Spin conditions in density-matrix bounds: S₃⁺ with S1–S2–S3 at 165°, (9e, 8o)

The model geometry is C2v, with these bond lengths in Å: S1–S2, S2–S3 1.90. Angle: S1–S2–S3 132°. From there the angle S1–S2–S3 is set to 165°. H is the Coulomb Hamiltonian of 9 electrons in the 8 natural orbitals of a ²A₁ CASSCF/cc-pVDZ solution, with 19 inner orbitals (9 a₁, 1 a₂, 3 b₁, 6 b₂) kept full. This finite model is defined by its integrals in double precision, and its lower bounds say nothing about the continuum.

Orbitals (C2v labels; main atomic weights):
1 (a₁): in-plane π(S–S); S2 3p 46%, S1/S3 3p 37%
2 (b₂): σ(S–S); S1/S3 3p 57%, S2 3p 36%
3 (b₂): nonbonding; S1/S3 3p 96%
4 (a₂): nonbonding π; S1/S3 3p 98%
5 (a₁): in-plane π*(S–S); S1/S3 3p 69%, S2 3p 17%
6 (b₁): π*(S–S); S1/S3 3p 66%, S2 3p 32%
7 (a₁): σ*(S–S); S1/S3 3p 59%, S2 3p 20%
8 (b₂): σ*(S–S); S1/S3 3p 41%, S2 3p 41%

The determinant Φ with occupations |22221000⟩ and unpaired spins up lies at −1192.1417 hartree. E is H's lowest doublet eigenvalue, in millihartree (mEh) from there, and −E will be called the correlation energy. How much does each way of imposing the spin tighten the lower bound, and can the bounds order the doublet and the quartet of this H?

Energy bounds are rounded outwards (lower ones down, upper ones up). The gaps and percentages that follow come from the printed numbers.

⟨H⟩ is linear in the one- and two-electron density matrices (the moments), so its minimum under conditions that every state obeys is a lower bound, here certified in interval arithmetic. The minimizing moments are called the optimum. With annihilators a, occupations n = a†a and their total N, ⟨B†B⟩ ≥ 0 for any linear combination B of monomials aa (D), a†a† (Q) or a†a (G). For aaa (T1) or a†aa (T2), the three-electron terms cancel in ⟨B†B + BB†⟩ ≥ 0. T2′ is ⟨B†B + CC†⟩ ≥ 0, where C is of type a†aa and B adds single annihilators to it.

Full CI (602 ²A₁ functions) gives a state Ψ with the leading weights |22221000⟩ 0.861, |22201200⟩ 0.040, |22111110⟩ 0.020, |22112100⟩ 0.010, |21212100⟩ 0.0075, |02221020⟩ 0.0075 and occupations 1.974, 1.962, 1.921, 1.857, 1.027, 0.144, 0.089, 0.025. Ψ proves E ≤ −120.603 and is numerically exact, so a lower bound's gap to that is its own slack. The lowest quartet (⁴B₂, led by |22211100⟩ 0.891, |22121010⟩ 0.035) is at most −42.026 and the lowest sextet (⁶A₁, led by |22111110⟩ 0.909, |21211110⟩ 0.048) is at most 62.5.

With only ⟨X(N − 9)⟩ = 0, for X = 1 or a†a, every spin is admitted. ⟨X(S_z − 1/2)⟩ = 0 admits every S ≥ 1/2. ⟨S²⟩ = 3/4 can also be put on spin-averaged moments. One can also fix ⟨S²⟩ together with any S_z of the doublet. In the top component, S_z = 1/2, which is Ψ's and has 5 ↑ and 4 ↓ electrons, ⟨S₋S₊⟩ = 3/4 − 1/2×3/2 = 0, so ⟨XS₊⟩ = 0 as well.

Lower bounds on E, with gaps over the correlation energy (– was not run):
imposed | moments | DQG | DQG+T1 | DQG+T1+T2′ | seconds | ⟨S²⟩ at DQG
no spin | 334 | −143.3 (19%) | −133.89 (11%) | −123.07 (2.0%) | 0.1/0.2/1.5 | 0.72
S², averaged | 334 | −143.3 (19%) | −133.78 (11%) | −122.94 (1.9%) | 0.1/0.2/1.4 | 0.75
S_z = 1/2 alone | 840 | −137.31 (14%) | −130.39 (8.1%) | – | 0.5/1.0 | 0.81
S², S_z = 1/2, S₊ | 840 | −136.68 (13%) | −129.99 (7.8%) | −121.971 (1.1%) | 0.5/1/6.9 | 0.75

The top component closes 29% of the averaged DQG gap.

With S_z = 1/2 alone, the DQG optimum breaks ⟨XS₊⟩ = 0 for X = a†₅↓a₅↑.
term of XS₊ | Ψ | that optimum
a†₁↑a†₅↓a₅↑a₁↓ | 0.000 | 0.004
a†₂↑a†₅↓a₅↑a₂↓ | −0.002 | −0.001
a†₃↑a†₅↓a₅↑a₃↓ | 0.000 | 0.003
a†₄↑a†₅↓a₅↑a₄↓ | 0.000 | 0.002
n₅↓ − n₅↑n₅↓ | 0.005 | 0.024
a†₅↓a†₆↑a₆↓a₅↑ | −0.001 | 0.008
a†₅↓a†₇↑a₇↓a₅↑ | −0.001 | −0.003
a†₅↓a†₈↑a₈↓a₅↑ | −0.002 | −0.005
sum | −0.001 (0 before rounding) | 0.032

Even in the top component, the DQG optimum violates T1, for example on orbitals 1 [in-plane π(S–S)], 4 [nonbonding π], 5 [in-plane π*(S–S)] and 6 [π*(S–S)]. Take B₁ = a₅↑a₄↓a₁↓ and B₂ = a₆↓a₆↑a₄↓ (braces are anticommutators).
rounded mean of | Ψ | DQG
{B₁†, B₁} = n₁↓n₄↓n₅↑ + (1−n₁↓)(1−n₄↓)(1−n₅↑) = 1 − n₁↓ − n₄↓ − n₅↑ + n₁↓n₄↓ + n₁↓n₅↑ + n₄↓n₅↑ | 0.911 | 0.903
{B₂†, B₂} = n₄↓n₆↑n₆↓ + (1−n₄↓)(1−n₆↑)(1−n₆↓) | 0.001 | −0.001
{B₁†, B₂} = −[n₄↓ + (1−n₄↓)]a†₁↓a†₅↑a₆↓a₆↑ = −a†₁↓a†₅↑a₆↓a₆↑ | −0.007 | −0.062
The last column's −0.001 for B₂ is already impossible, and the cross term makes it worse. For B = B₁ + 9B₂, ⟨B†B + BB†⟩ = 0.903 − 81×0.001 − 18×0.062 = −0.294, against 0.866 in Ψ. Alone, this 2×2 block gives E ≥ −136.64, closing 0.2% of the gap.

There too, the DQG optimum violates T2, for example on orbitals 1 [in-plane π(S–S)], 3 [nonbonding], 4 [nonbonding π], 6 [π*(S–S)] and 7 [σ*(S–S)]. Take B₁ = a†₆↓a₃↓a₁↓ and B₂ = a†₄↓a₇↓a₁↓.
rounded mean of | Ψ | DQG
{B₁†, B₁} = n₁↓n₃↓(1−n₆↓) + (1−n₁↓)(1−n₃↓)n₆↓ = n₆↓ + n₁↓n₃↓ − n₁↓n₆↓ − n₃↓n₆↓ | 0.886 | 0.875
{B₂†, B₂} = n₁↓(1−n₄↓)n₇↓ + (1−n₁↓)n₄↓(1−n₇↓) | 0.010 | −0.003
{B₁†, B₂} = [n₁↓ + (1−n₁↓)]a†₃↓a†₄↓a₇↓a₆↓ = a†₃↓a†₄↓a₇↓a₆↓ | −0.060 | −0.072
The last column's −0.003 for B₂ is already impossible, and the cross term makes it worse. For B = B₁ + 7B₂, ⟨B†B + BB†⟩ = 0.875 − 49×0.003 − 14×0.072 = −0.280, against 0.536 in Ψ. Alone, this 2×2 block gives E ≥ −136.57, closing 0.7% of the gap.

With averaged moments, the DQG optimum violates T1, for example on orbitals 2 [σ(S–S)], 5 [in-plane π*(S–S)] and 8 [σ*(S–S)]. For B = a₈↑a₅↑a₂↑, {B†, B} = n₂↑n₅↑n₈↑ + (1−n₂↑)(1−n₅↑)(1−n₈↑) = 1 − n₂↑ − n₅↑ − n₈↑ + n₂↑n₅↑ + n₂↑n₈↑ + n₅↑n₈↑ has the mean 0.002 in the averaged Ψ, but −0.009 in that optimum.

The quartet is bounded with averaged moments and ⟨S²⟩ = 15/4. With the top component's bounds and the two trial energies, that encloses its height above the doublet.
conditions | quartet ≥ | at least | at most
DQG | −85.3 | −85.3 − (−120.603) = 35.303 | −42.026 − (−136.68) = 94.654
DQG+T1 | −70.2 | −70.2 − (−120.603) = 50.403 | −42.026 − (−129.99) = 87.964
DQG+T1+T2′ | −61.49 | −61.49 − (−120.603) = 59.113 | −42.026 − (−121.971) = 79.945
DQG proves that the doublet is the lower of the two in these orbitals, and the last rung pins the splitting to a width of 20.832, or 27% of the trial energies' difference.